Five s and d bosons between the U(5), O(6) and SU(3) limits: the lowest L = 2 level

In the interacting boson model of a nucleus, five bosons occupy one s and five d states. With n_d the number of d bosons, d̃_m = (−1)^m d_(−m) and T_k = [d† × d̃] coupled to rank k,
H = 25 n_d − Q·Q, Q = d†s + s†d̃ − 0.8 (√7/2) T₂,
in units of the quadrupole strength. Bound E, the lowest energy with angular momentum L = 2.

After allowing for any numerical error, bounds are rounded outwards (lower ones down, upper ones up), and gaps come from the printed numbers. In the pair matrices, diagonal elements are rounded down, and the others away from zero.

Q = 0.2 Q′ + 0.8 Q″ mixes generators of O(6) and SU(3), so Q·Q = 0.2 Q′·Q′ + 0.8 Q″·Q″ − 0.28 T₂·T₂. In the labels σ of O(6) and τ of O(5), Q′·Q′ = σ(σ + 4) − τ(τ + 3), while Q″·Q″ = C/2 − 3L(L + 1)/8 with the SU(3) Casimir C = λ² + μ² + λμ + 3λ + 3μ, and T₂·T₂ = [4n_d(n_d + 5) − 4τ(τ + 3) + L(L + 1)]/14. So at L = 2, H = f − 0.2 σ(σ + 4) − 0.4 C, with f = 25.4 n_d + 0.08 n_d² + 0.12 τ(τ + 3) + 1.92, and E is at least the sum of the parts' minima. This L allows τ = 1, 2, 4, 5 with n_d = τ, τ + 2, …, and f is least at n_d = 1, τ = 1. With σ ≤ 5 and C ≤ 10·13 (at λ = 10, μ = 0), E ≥ 27.88 − 9 − 52 ≥ −33.12. The first two parts both conserve τ, and together are tridiagonal in n_d, since σ(σ + 4) = 5·9 − P†P with P = d̃·d̃ − s². At τ = 1 the diagonal is (21.28, 73.52, 129.6) and the off-diagonal −0.2·(√168, √72), with no eigenvalue below 21.15. Next, τ = 2 has none below 46.36, τ = 4 none below 99.16 and τ = 5 none below 126.72. So E ≥ 21.15 − 52 ≥ −30.85.

H is also a sum over 10 pairs, once one-body terms are shared among 4 partners. On the pair states (s², d²) of spin 0, (sd, d²) of spin 2 and d² of spin 4, the pair Hamiltonian, rounded so that its lowest eigenvalues can only fall, is [−2.5, −4.4722; −4.4722, 9.2], [2.47, 2.9934; 2.9934, 11.92] and 10.8, with lowest eigenvalues ≥ −4.0137, 1.6016 and 10.8. So E ≥ 10·(−4.0137) ≥ −40.14. Fixing ⟨L·L⟩ = 6 gives −25.60.

Squares of one-body operators can't be negative, so they can be subtracted from H first, as can any multiple of L·L − 6, which vanishes in this sector. The best choice, rounded, is O₁†·O₁ + 1.14 (L·L − 6), with O₁ = −0.3 d†s + 1.57 s†d̃ + 0.09 (√7/2) T₂. The pair matrices become [−2.041, −2.3658; −2.3658, 18.8761], [−1.8432, 2.7795; 2.7795, 14.7905] and −2.3037, with lowest eigenvalues ≥ −2.3053, −2.2954 and −2.3037. So E ≥ 10·(−2.3053) ≥ −23.06. Unrounded, the bound is −23.05. Reoptimized, it falls to −25.60 without the squares of rank 2, while any other one kind can be left out to these digits.

The lowest L = 2 states of the three symmetry limits, and diagonalization (25 states), give upper bounds. The relaxations' moments are uncertified.
source | bound on E | ⟨n_d⟩ | ⟨n_d²⟩ | ⟨Q·Q⟩
U(5) vibrator | ≤ −5.11 | 1.00 | 1.00 | 30.12
O(6) γ-soft rotor | ≤ 4.94 | 2.00 | 5.20 | 45.06
SU(3) rotor | ≤ 21.40 | 3.07 | 10.69 | 55.45
diagonalization | ≤ −10.55 | 1.23 | 1.86 | 41.23
with squares (30 ms) | ≥ −23.05 | 0.45 | 1.86 | 34.37
pairs and L·L (20 ms) | ≥ −25.60 | 0.55 | 2.76 | 39.38
So −23.05 ≤ E ≤ −10.55, with the lower bound from the unrounded squares, which aren't printed. Relative to the quadrupole energy 41.23, the gaps are 55% for the separate Casimirs, 49% for the tridiagonal bound, 37% for pairs with ⟨L·L⟩ fixed and 30% with squares. Those last two fix only the mean of L·L, and mixing 3/55 of the true L = 10 level into the L = 0 one meets that at the energy (3/55)·108.00 + (52/55)·(−29.74) ≈ −22.23, which no positivity condition could exclude.

Two lower bounds and the upper bound, for even L up to 8:
L | tridiagonal | with squares | E ≤
0 | −57.16 | −29.86 | −29.74
2 | −30.85 | −23.05 | −10.55
4 | −1.16 | −6.96 | 12.77
6 | 31.88 | 20.64 | 40.39
8 | 68.28 | 59.18 | 72.18
E(2) − E(0) lies between 6.69 and 19.31, and the ratio [E(4) − E(0)]/[E(2) − E(0)] between 1.48 and 6.36.